Temple and Schur bounds for Cu₄ as a cubane

All 4 sites are Cu²⁺ (s = 1/2). H = Σ J Sᵢ·Sⱼ over 6 bonds (model values, cm⁻¹):
J = 24 on 1–4
J = 20 on 1–2, 1–3, 2–3, 3–4
J = 18 on 2–4
Bound E(S), the lowest energy of total spin S, and find the ground state's spin.

Bounds are rounded outwards (lower ones down, upper ones up), and the squared elements w and the terms of Schur's sum are rounded up. Errors and differences come from the printed numbers.

With S(…) summing spins, H is H₀ = 24 S₁·S₄ + 20 S(1,4)·S₃ + 20 S(1,3,4)·S₂ plus V = −2 S₂·S₄. If S(1,4) and S(1,3,4) have spins a and b, H₀ has Kambe's levels ε = 2 a(a+1) + 10 S(S+1) − 33. Also −2 S₂·S₄ ≥ −2×(1/2)×(1/2) = −0.5.

By Weyl, a sector's nth level is at least its nth ε − 0.5; ρ is this bound for n = 2. Its first Kambe state has ⟨H⟩ = η ≥ E, where each bond of V adds J × projection factors × the dot product of the groups it joins. V's squared elements w to other states follow from 6j symbols, and only nonzero ones are listed. Temple gives E ≥ η − Σw/(ρ − η) if η < ρ. The Schur complement gives E ≥ L if L < ρ and Σ w/(ε − 0.5 − L) ≤ η − L.

S = 1, 3 multiplets: (a, b) = (0, 1/2) at ε = −13, (1, 1/2) at −9, (1, 3/2) at −9.
  η = −13 + 0 = −13, and ρ = −9.5.
  To (1, 1/2) at −9: w = 2²×1/48 < 0.08334
  To (1, 3/2) at −9: w = 2²×1/6 < 0.6667
  Temple: E ≥ −13 − 0.75004/3.5 ≥ −13.215.
  Schur: L = −13.203 works, as 0.08334/3.703 + 0.6667/3.703 ≤ 0.0226 + 0.1801 = 0.2027 ≤ 0.203.

S = 0, 2 multiplets: (a, b) = (0, 1/2) at ε = −33, (1, 1/2) at −29.
  η = −33 + 0 = −33, and ρ = −29.5.
  To (1, 1/2) at −29: w = 2²×3/16 = 0.75
  Temple: E ≥ −33 − 0.75/3.5 ≥ −33.215.
  Schur: L = −33.203 works, as 0.75/3.703 ≤ 0.2026 ≤ 0.203.

Diagonalization certifies −13.1458 ≤ E(1) ≤ −13.1457. Errors from that upper end, relative to η − E ≈ −13 + 13.1457 = 0.1457, with Schur and Ritz keeping the lowest Kambe states exactly:
  Weyl: ≥ −13.5 (243%)
  Temple: ≥ −13.215 (48%)
  1 state: ≥ −13.203 (39%), ≤ −13 (100%)
Second-order perturbation theory, −13 − 0.08334/4 − 0.6667/4 ≈ −13.188, is too low by 29% of η − E.

For other spins Weyl gives E(2) ≥ 30.5 from (1, 3/2). So S = 0 is lowest, by between −13.1458 + 33 = 19.8542 and −13.1457 + 33.203 = 20.0573 cm⁻¹.